Chiral Rabi model with a Stark term: lowest level of a sector

A doublet (σz = ±1, σ₊ = σ₋† = |↑⟩⟨↓|) couples to untruncated oscillators a and b. In units of a's quantum,
H = a†a + 0.75b†b − 0.5σz a†a + 0.2(aσ₊ + a†σ₋) + 0.2(b†σ₊ + bσ₋).
Enclose the lowest energy E among the states that H connects to |0,0,↓⟩ (no quanta in a, none in b).

Bounds, which may include a small safety margin, are rounded outwards (lower ones down, upper ones up). Gaps, misses and percentage errors come from the printed numbers.

aσ₊ annihilates |0,0,↓⟩, and b†σ₊ and a†σ₋ alternately generate |0,0,↓⟩, |0,1,↑⟩, |1,1,↓⟩, |1,2,↑⟩, |2,2,↓⟩, …. In this chain d(n) = ⟨n|H|n⟩ and β(n) = ⟨n−1|H|n⟩², counting sites from 0.
|j,j,↓⟩: d(2j) = j + 0.75j + 0.5j = 2.25j, β(2j) = 0.04j.
|j,j+1,↑⟩: d(2j+1) = j + 0.75(j+1) − 0.5j = 1.25j + 0.75, β(2j+1) = 0.04(j+1).
Thus d = 0, 0.75, 2.25, 2, 4.5, 3.25, 6.75, 4.5, … and β = 0, 0.04, 0.04, 0.08, 0.08, 0.12, 0.12, 0.16, ….

For any weight q > 0, a link can lower the energy by at most qψ(n)² + (β/q)ψ(n−1)², by a completed square. So H ≥ diag R, with R(n) = d(n) − q(n) − β(n+1)/q(n+1) and q(0) = 0. The weights q(2j) = 0.64j and q(2j+1) = 0.64(j+1) give
R(2j) = 2.25j − 0.64j − 0.0625 = 1.61j − 0.0625,
R(2j+1) = 1.25j + 0.75 − 0.64(j+1) − 0.0625 = 0.61j + 0.0475.
So R = −0.0625, 0.0475, 1.5475, 0.6575, 3.1575, … and E ≥ R(0) = −0.0625.

Now keep sites 0 to 3 exact. For the tail, q(2j) = 2j and q(2j+1) = j+1 give
R(2j) = 2.25j − 2j − 0.04 = 0.25j − 0.04,
R(2j+1) = 1.25j + 0.75 − (j+1) − 0.02 = 0.25j − 0.27.
Beyond site 3, R(n) ≥ R(5) = 0.23 ≥ x = −0.0512, so there the pivots of H − x, eliminated inwards by p(n) = d(n) − x − β(n+1)/p(n+1), are at least q(n). From q(4) = 4, rounding down:
p(3): 2.0512 − 0.08/4 → 2.0312
p(2): 2.3012 − 0.08/2.0312 → 2.2618
p(1): 0.8012 − 0.04/2.2618 → 0.7835
p(0): 0.0512 − 0.04/0.7835 → 0.0001
All are positive, so E ≥ −0.0512. The state ψ = (50, −13, 1) has Σψ² = 2670 and Σdψ² = 126.75 + 2.25 = 129, and the links subtract 2(650√0.04 + 13√0.04) ≥ 265.2, so ⟨H⟩ ≤ (129 − 265.2)/2670 ≤ −0.051.

The coupling lowers the level by S = d(0) − E ≈ 0.0511. Each row is a separate certificate, whose pivots keep more digits than the worked ones.
last site kept | lower (pivots) | upper (chain cut there) | gap/S | time
1 | −0.0513 | −0.0499 | 0.027 | 4 ms
2 | −0.051062 | −0.051042 | 3.9e-4 | 4 ms
3 | −0.05106111 | −0.05106092 | 3.7e-6 | 4 ms
4 | −0.0510610873 | −0.0510610858 | 2.9e-8 | 7 ms

The bound −0.0625 misses by 22% of S, of which 66% is ⟨R⟩ − R(0) and 34% the dropped squares. Uncertified, ⟨a†a⟩ ≈ 4.88e-4, ⟨b†b⟩ ≈ 0.0617 and ⟨σz⟩ ≈ −0.878.

Second-order perturbation theory about site 0 gives 0 − 0.04/0.75 ≈ −0.053333, which is too low by 4.4% of S. Fourth order adds (0.04/0.75²)(0.04/0.75 − 0.04/2.25) ≈ 0.002528, and the sum, −0.050805, is too high by 0.50% of S.

With the couplings scaled by λ, new round weights, and the miss and S taken from each row's upper bound:
λ | bound from the least R | E | its miss/S
0.25 | −0.004000 | [−0.003324, −0.003323] | 20%
0.5 | −0.01600 | [−0.01318, −0.01317] | 21%
1.5 | −0.11250 | [−0.10974, −0.10973] | 2.5%
2 | −0.2000 | [−0.1850, −0.1849] | 8.2%
3 | −0.4000 | [−0.3727, −0.3726] | 7.4%